Completing the square for a quartic single well

(a) A particle on the line has H = −d²/dx² + V with V = 2x⁴ − x³ + x (ħ²/2m = 1). E₀ is its lowest energy. Bound E₀ from below by factorizing H, and from above by a trial state.
(b) As in (a), with V = 2x⁴ − x³ + 2x.
(c) As in (a), with V = 2x⁴ − x³ + 4x.

Bounds are rounded outwards (lower ones down, upper ones up). Gaps, and the percentages by which bounds miss, come from the rounded numbers as printed.

(a) For real W(x), integrating ‖ψ′ + Wψ‖² by parts gives H = A†A + U, with A = d/dx + W and U = V + W′ − W². As A†A ≥ 0, E₀ ≥ inf U, and a number lies under U if the difference can be written with no negative term.

With W = ax, U = 2x⁴ − x³ − a²x² + x + a, and inf U is largest near a = 1.29. For W = x,
  W′ = 1 and W² = x²
  U = 2x⁴ − x³ − x² + x + 1
  U − 12/25 = 2x⁴ − x³ − x² + x + 13/25 = 2(x² − x/4 − 2/5)² + (9/20)(x + 2/3)² + x²/40 ≥ 0
so E₀ ≥ 12/25 = 0.48.

With W = bx² + ax, U = (2 − b²)x⁴ − (2ab + 1)x³ − a²x² + (2b + 1)x + a, and inf U is largest near a = 1.13 and b = −0.544. For W = x − x²/2,
  W′ = 1 − x and W² = x⁴/4 − x³ + x²
  U = 7x⁴/4 − x² + 1
  U − 6/7 = 7x⁴/4 − x² + 1/7 = (7/4)(x² − 2/7)² ≥ 0
so E₀ ≥ 6/7 > 0.85.

Upper bound. The mean energy of any trial state is at least E₀. Take ψ = φ = e^(−x²), so that ψ′/φ = −2x. Averaging over the normalized φ², x is Gaussian with mean 0 and variance 1/4, so ⟨x⟩ = 0, ⟨x²⟩ = 1/4, ⟨x³⟩ = 0 and ⟨x⁴⟩ = 3/16. Then
  kinetic = ⟨4x²⟩ = 1
  potential = ⟨2x⁴ − x³ + x⟩ = 3/8
and E₀ ≤ 1 + 3/8 = 11/8 < 1.38.

So 0.85 ≤ E₀ ≤ 1.38, a gap of 33% of the zero-point energy (1.61). Numerically (uncertified) E₀ ≈ 1.324. On the same scale the lower bounds 0.48 and 0.85 miss it by 52% and 29%, and the upper by 3.5%. In the numerical state, and for the last W, ⟨A†A⟩ makes up 47% of E₀ − 6/7 and ⟨U − 6/7⟩ the other 53%.

(b) With W = ax², U = (2 − a²)x⁴ − x³ + (2a + 2)x, and inf U is largest near a = −0.948. For W = −x²,
  W′ = −2x and W² = x⁴
  U = x⁴ − x³
  U + 1/8 = x⁴ − x³ + 1/8 = (x² − x/2 − 1/4)² + (1/4)(x − 1/2)² ≥ 0
so E₀ ≥ −1/8 = −0.125.

With W = bx² + ax, U = (2 − b²)x⁴ − (2ab + 1)x³ − a²x² + (2b + 2)x + a, and inf U is largest near a = 0.682 and b = −1.07. For W = 2x/3 − x²,
  W′ = 2/3 − 2x and W² = x⁴ − 4x³/3 + 4x²/9
  U = x⁴ + x³/3 − 4x²/9 + 2/3
  U − 14/27 = x⁴ + x³/3 − 4x²/9 + 4/27 = (x + 2/3)²[(x − 1/2)² + 1/12] + x²/9 ≥ 0
so E₀ ≥ 14/27 > 0.518.

With W = kx² + bx + a, U = (2 − k²)x⁴ − (2bk + 1)x³ − (2ak + b²)x² + (−2ab + 2k + 2)x + b − a², and inf U is largest near a = 0.368, b = 1.24 and k = −0.654. For W = −3x²/5 + 6x/5 + 2/5,
  W′ = 6/5 − 6x/5 and W² = 9x⁴/25 − 36x³/25 + 24x²/25 + 24x/25 + 4/25
  U = 41x⁴/25 + 11x³/25 − 24x²/25 − 4x/25 + 26/25
  U − 87/100 = (x − 1/2)²[(41/25)(x + 26/41)² + 21/1025] + 3x²/100 ≥ 0
so E₀ ≥ 87/100 = 0.87.

Upper bound. Take ψ = φ = e^(−(x + 1/4)²), so that ψ′/φ = −2x − 1/2. Averaging over the normalized φ², x is Gaussian with mean −1/4 and variance 1/4, so ⟨x⟩ = −1/4, ⟨x²⟩ = 5/16, ⟨x³⟩ = −13/64 and ⟨x⁴⟩ = 73/256. Then
  kinetic = ⟨4x² + 2x + 1/4⟩ = 5/4 − 1/2 + 1/4 = 1
  potential = ⟨2x⁴ − x³ + 2x⟩ = 73/128 + 13/64 − 1/2 = 35/128
and E₀ ≤ 1 + 35/128 = 163/128 < 1.274.

A more flexible state does better. Take ψ = (1 + 5x/12)φ with φ = e^(−5(x + 1/2)²/6), so that ψ′/φ = −25x²/36 − 145x/72 − 5/12. Averaging over the normalized φ², x is Gaussian with mean −1/2 and variance 3/10, so ⟨x⟩ = −1/2, ⟨x²⟩ = 11/20, ⟨x³⟩ = −23/40, ⟨x⁴⟩ = 313/400, ⟨x⁵⟩ = −173/160 and ⟨x⁶⟩ = 2743/1600. Then
  norm = ⟨25x²/144 + 5x/6 + 1⟩ = 55/576 − 5/12 + 1 = 391/576
  kinetic = ⟨625x⁴/1296 + 3625x³/1296 + 24025x²/5184 + 725x/432 + 25/144⟩ = 7825/20736 − 16675/10368 + 52855/20736 − 725/864 + 25/144 = 2255/3456
  potential = ⟨25x⁶/72 + 215x⁵/144 + 7x⁴/6 − 47x³/72 + 5x²/3 + 2x⟩ = 2743/4608 − 7439/4608 + 2191/2400 + 1081/2880 + 11/12 − 1 = 223/1200
and E₀ ≤ (2255/3456 + 223/1200)/(391/576) = 72431/58650 < 1.235.

So 0.870 ≤ E₀ ≤ 1.235, a gap of 19% of the zero-point energy (1.96). Numerically (uncertified) E₀ ≈ 1.2036. On the same scale the lower bounds −0.125, 0.518 and 0.870 miss it by 68%, 35% and 17%, and the upper bounds 1.274 and 1.235 by 3.6% and 1.6%. In the numerical state, and for the last W, ⟨A†A⟩ makes up 26% of E₀ − 87/100 and ⟨U − 87/100⟩ the other 74%.

(c) With W = ax², U = (2 − a²)x⁴ − x³ + (2a + 4)x, and inf U is largest near a = −1.30. For W = −5x²/4,
  W′ = −5x/2 and W² = 25x⁴/16
  U = 7x⁴/16 − x³ + 3x/2
  U + 2/3 = 7x⁴/16 − x³ + 3x/2 + 2/3 = (7/16)(x² − 8x/7 − 1)² + (17/56)(x + 14/17)² + 19/816 ≥ 0
so E₀ ≥ −2/3 > −0.667.

With W = kx² + bx + a, U = (2 − k²)x⁴ − (2bk + 1)x³ − (2ak + b²)x² + (−2ab + 2k + 4)x + b − a², and inf U is largest near a = 0.875, b = 1.19 and k = −1.03. For W = −x² + 19x/16 + 7/8,
  W′ = 19/16 − 2x and W² = x⁴ − 19x³/8 − 87x²/256 + 133x/64 + 49/64
  U = x⁴ + 11x³/8 + 87x²/256 − 5x/64 + 27/64
  U − 2/5 = x⁴ + 11x³/8 + 87x²/256 − 5x/64 + 7/320 = (x² + 11x/16 − 3/40)² + (11/640)(x + 8/11)² + 63/8800 ≥ 0
so E₀ ≥ 2/5 = 0.4.

Upper bound. Take ψ = φ = e^(−5(x + 1/2)²/4), so that ψ′/φ = −5x/2 − 5/4. Averaging over the normalized φ², x is Gaussian with mean −1/2 and variance 1/5, so ⟨x⟩ = −1/2, ⟨x²⟩ = 9/20, ⟨x³⟩ = −17/40 and ⟨x⁴⟩ = 193/400. Then
  kinetic = ⟨25x²/4 + 25x/4 + 25/16⟩ = 45/16 − 25/8 + 25/16 = 5/4
  potential = ⟨2x⁴ − x³ + 4x⟩ = 193/200 + 17/40 − 2 = −61/100
and E₀ ≤ 5/4 − 61/100 = 16/25 = 0.64.

So 0.400 ≤ E₀ ≤ 0.640, a gap of 9.5% of the zero-point energy (2.53). Numerically (uncertified) E₀ ≈ 0.5528. On the same scale the lower bounds −0.667 and 0.400 miss it by 48% and 6.0%, and the upper by 3.4%. In the numerical state, and for the last W, ⟨A†A⟩ makes up 28% of E₀ − 2/5 and ⟨U − 2/5⟩ the other 72%.